Rydberg blockade on a 10-site patch of the triangular lattice, at detuning Δ = 1

10 atoms sit on a triangular grid of spacing 1 (dots are empty):
 1   .   2   .
   3   4   5   6
 .   7   8   9
  10   .   .   .
A radius of 1.9 blockades 25 pairs. No such pair may be doubly excited. In units of half the Rabi frequency, H = −Σ σˣᵢ − Δk on the allowed configurations, where k counts excited atoms and Δ = 1. Bound the lowest energy E₀.

Bounds, including those on Hψ/ψ, ⟨k⟩ and the cliques' levels, are rounded outwards (lower ones down, upper ones up). Widths come from the printed bounds.

Keeping the blockade only inside the cliques {1,4}, {2}, {3,7,10}, {5,6,8,9} enlarges the space, which can only lower the energy. Each clique is then a superatom whose drive grows as √size, with lowest level −(1 + √(1 + 4×4))/2 > −2.562, −(1 + √(1 + 4×3))/2 > −2.303, −(1 + √(1 + 4×2))/2 = −2 and −(1 + √(1 + 4×1))/2 > −1.619, so E₀ ≥ −2.562 − 2.303 − 2 − 1.619 = −8.484.

Off-diagonal elements are ≤ 0, so E₀ ≥ min Hψ/ψ for any ψ > 0 (Barta). The N(k) configurations with k excitations leave at most F(k) atoms free to be excited. Take ψ = 0.86ᵏ. Then Hψ/ψ (last column) is lowest for an excited set that leaves the most free:
k | N | such a set | its free atoms | F | −k/0.86 − k − 0.86F ≥
0 | 1 | {} | {1…10} | 10 | −8.6
1 | 10 | {1} | {2,5…10} | 7 | −8.19
2 | 20 | {1,10} | {2,5,6,9} | 4 | −7.77
3 | 11 | {1,2,9} | {7,10} | 2 | −8.21
4 | 2 | {1,2,7,9} | {} | 0 | −8.66
So this ψ gives E₀ ≥ −8.66. From above, ψ = 1.3ᵏ weights the rows by N×1.69ᵏ ≈ 1, 16.9, 57.1, 53.1, 16.3. The unrounded weights give ⟨k⟩ ≥ 2.4626, so E₀ ≤ −(1 + 2/1.3)⟨k⟩ ≤ −6.25.

Now let ψ be any function of k. Barta gives E₀ ≥ −8.14 if every ratio r(k) = ψ(k+1)/ψ(k) has F(k)r(k) ≤ 8.14 − k − k/r(k−1). Rounding each down:
  r(0) = 8.14/10 → 0.814
  r(1) = (8.14 − 1 − 1/0.814)/7 → 0.844
  r(2) = (8.14 − 2 − 2/0.844)/4 → 0.942
  r(3) = (8.14 − 3 − 3/0.942)/2 → 0.977
and finally 8.14 − 4 − 4/0.977 ≈ 0.046 ≥ 0. This is a tridiagonal eigenproblem with squared off-diagonals (k+1)F(k) = 10, 14, 12, 8. Rayleigh's upper bound replaces F(k) by its mean (k+1)N(k+1)/N(k), giving 10, 2²×20/10 ≈ 8.00, 3²×11/20 ≈ 4.95, 4²×2/11 ≈ 2.91.

Or each excited atom brings its own factor:
atoms | neighbours | factor | true occupation ≈
1 | 1: {3,4} | 1.22 | 0.71
10 | 10: {3,7,8} | 0.94 | 0.35
6 | 6: {2,5,8,9} | 0.57 | 0.03
9 | 9: {4,5,6,8} | 1.19 | 0.63
2 | 2: {3,4,5,6,8} | 1.19 | 0.63
7 | 7: {3,4,5,8,10} | 0.94 | 0.30
3 | 3: {1,2,4,7,8,10} | 0.35 | 0.003
5 | 5: {2,4,6,7,8,9} | 0.37 | 0.01
4 | 4: {1,2,3,5,7,8,9} | 0.57 | 0.004
8 | 8: {2…7,9,10} | 0.21 | 0.003
Of the 44 configurations, none is worse than the first of these three:
  {1,5,10} excited, none free: −3 − 1/1.22 − 1/0.37 − 1/0.94 ≥ −7.587
  {1,8} excited, none free: −2 − 1/1.22 − 1/0.21 ≥ −7.582
  {4,6,10} excited, none free: −3 − 2/0.57 − 1/0.94 ≥ −7.573
So E₀ ≥ −7.587, against −8.66 with one factor.

Barta's and Rayleigh's bounds, each optimized separately, with parameters counted after symmetry and widths relative to the 2.9491 that driving provably gains below −4:
  ψ(k), from the two tridiagonal eigenvalues (4 parameters): [−8.1304, −6.3837], 59%
  a factor per excited atom (10 parameters): [−7.5605, −6.9365], 21%
  × a function of k (13 parameters): [−7.2486, −6.9409], 10%
  × a factor per free atom (21 parameters): [−6.9804, −6.9487], 1.1%
  × pair factors at distance 2 in the blockade graph (36 parameters): [−6.9524, −6.9491], 0.11%
  eigenvector (all 44 configurations): [−6.9492, −6.9491]

Elsewhere ψ(k) gives [−2.16, −1.95] at Δ = −4, [−5.93, −4.58] at Δ = 0, [−10.98, −9.35] at Δ = 2 and [−80.40, −80.14] at Δ = 20. For large Δ the ends approach −4Δ − 8/Δ and −4Δ − 2.91/Δ.